Closed-walk bounds for the Γ-matrix Kitaev model on a 1/2-depleted face-centred cubic lattice, K = (2, 3, 3, 3)

Spins 3/2, each with five anticommuting Hermitian matrices Γ that square to 1, sit on an infinite face-centred cubic lattice with 1/2 of its sites removed. Its 3D cell has four sites (A1 to A4), and A3(1,0,0) is A3 shifted by (1,0,0) cells. Each cell's ten bonds form four symmetry classes:
class 1, K₁ = 2: A1–A3, A1–A3(1,0,0), A2–A4, A2–A4(−1,0,0) (making chains)
class 2, K₂ = 3: A1–A4, A2–A3 (making dimers)
class 3, K₃ = 3: A1–A4(0,1,1), A2–A3(0,−1,0) (making dimers)
class 4, K₄ = 3: A1–A2, A3–A4(−1,0,0) (making dimers)
A site uses a different Γ for each of its bonds in H = Σ K ΓᵢΓⱼ. Bound the ground-state energy per site, e, without assuming a flux sector.

Bounds are rounded outwards (lower ones down, upper ones up), and any percentage after “over” down. Gaps come from the printed bounds.

Kitaev's mapping turns H into free Majorana fermions with conserved bond signs uᵢⱼ = −uⱼᵢ = ±1. For the best signs, e = −⟨|ε|⟩/2, averaged over the eigenvalues ε of Mᵢⱼ = iKuᵢⱼ. Row sums show |ε| ≤ 13. The moments μₙ = ⟨εⁿ⟩ count closed walks, and odd loops cancel against their reverses. Let w₁, w₂, w₃, w₄, w₅ be the mean product of iu around these loops, from −1 (π flux) to 1:
w₁: A1–A2–A4(−1,0,0)–A3, two squares a cell
w₂: A1–A3–A2–A4, two squares a cell
w₃: A1–A3–A2–A4–A2(1,0,0)–A3(1,0,0), two hexagons a cell
w₄: A1–A3–A4(−1,0,0)–A2–A4–A3(1,0,0), two hexagons a cell
w₅: A1–A3–A2(0,1,0)–A4(0,1,0)–A2(1,1,0)–A3(1,0,0), two hexagons a cell
With ΣK² = 35 at A1,
  μ₂ = 35
  μ₄ = 2175 + 144w₁ + 144w₂
  μ₆ = 159311 + 22680w₁ + 22680w₂ + 864w₃ + 864w₄ + 864w₅
  μ₈ = 12654271 + 2780064w₁ + 2780064w₂ + 192384w₃ + 192384w₄ + 202752w₅ + 496512v
where −1 ≤ v ≤ 1 averages the 60 further loops a cell that 8 steps can trace.

Cauchy–Schwarz gives e ≥ −√μ₂/2 ≥ −2.9581. An even polynomial that touches t = |ε| from above at 4 and 8 uses more:
  180224 + 19200t² − 192t⁴ + t⁶ − 110592t = (t − 4)²(t − 8)²(176 + 24t + t²) ≥ 0.
Averaging gives 110592⟨|ε|⟩ ≤ 593935 − 4968w₁ − 4968w₂ + 864w₃ + 864w₄ + 864w₅, which is at most 606463, at w₁ = −1, w₂ = −1, w₃ = 1, w₄ = 1 and w₅ = 1. So e ≥ −606463/221184 > −2.7419.

For a trial sector, take u = 1 along each bond as listed, but −1 on A1–A3(1,0,0), A2–A4(−1,0,0) and A1–A4, repeated in every cell. Then w₁ = −1, w₂ = −1, w₃ = 1, w₄ = 1 and w₅ = 1, and this sector has μ₄ = 1887 and μ₆ = 116543. Hölder's inequality gives e ≤ −√(μ₂³/μ₄)/2 ≤ −2.3833, and polynomials under |ε| of degree 8 and 32 give −2.5966 and −2.6986. An uncertified band sum is −2.7013.

Any even polynomial above |ε| on [0, 13] bounds e from below once every loop is given its worst flux. A linear program picks one of each degree, and Sturm's theorem checks it. The last two columns describe the uncertified optimum, and like the gap they use the loop relations.
degree | loop types | e ≥ | with loop relations | relative gap to −2.6986 | touches at t | w₁, w₂, w₃, w₄
2 | 0 | −2.9581 | −2.9581 | 9.6% | 5.9 | –
4 | 2 | −2.8750 | −2.8750 | 6.5% | 5.5, 13.0 | −1, −1
6 | 5 | −2.7384 | −2.7384 | 1.5% | 3.5, 8.0 | −1, −1, 1, 1
8 | 23 | −2.7384 | −2.7316 | 1.2% | 3.4, 7.9, 13.0 | −1, −1, 1, 1
10 | 142 | −2.7384 | −2.7136 | 0.56% | 2.8, 6.3, 8.4 | −1.00, −1.00, 1, 1
The 2582 loop relations at degree 10 are among the linear inequalities that follow when two loops' signs fix that of a third.

The best lower bound is the table's entry for degree 10 with loop relations, from a separate polynomial that isn't printed. So −2.7136 ≤ e ≤ −2.6986. At degree 10 with the loop relations, w₁ ≥ −0.53 would force e ≥ −2.6981, so over 76% of those squares have π flux; and w₂ ≥ −0.5 would force e ≥ −2.6983, so over 75% of those squares have π flux; and w₃ ≤ 0.27 would force e ≥ −2.6983, so over 63% of those hexagons have zero flux. Only w₁, w₂ and w₃ were tested in this way.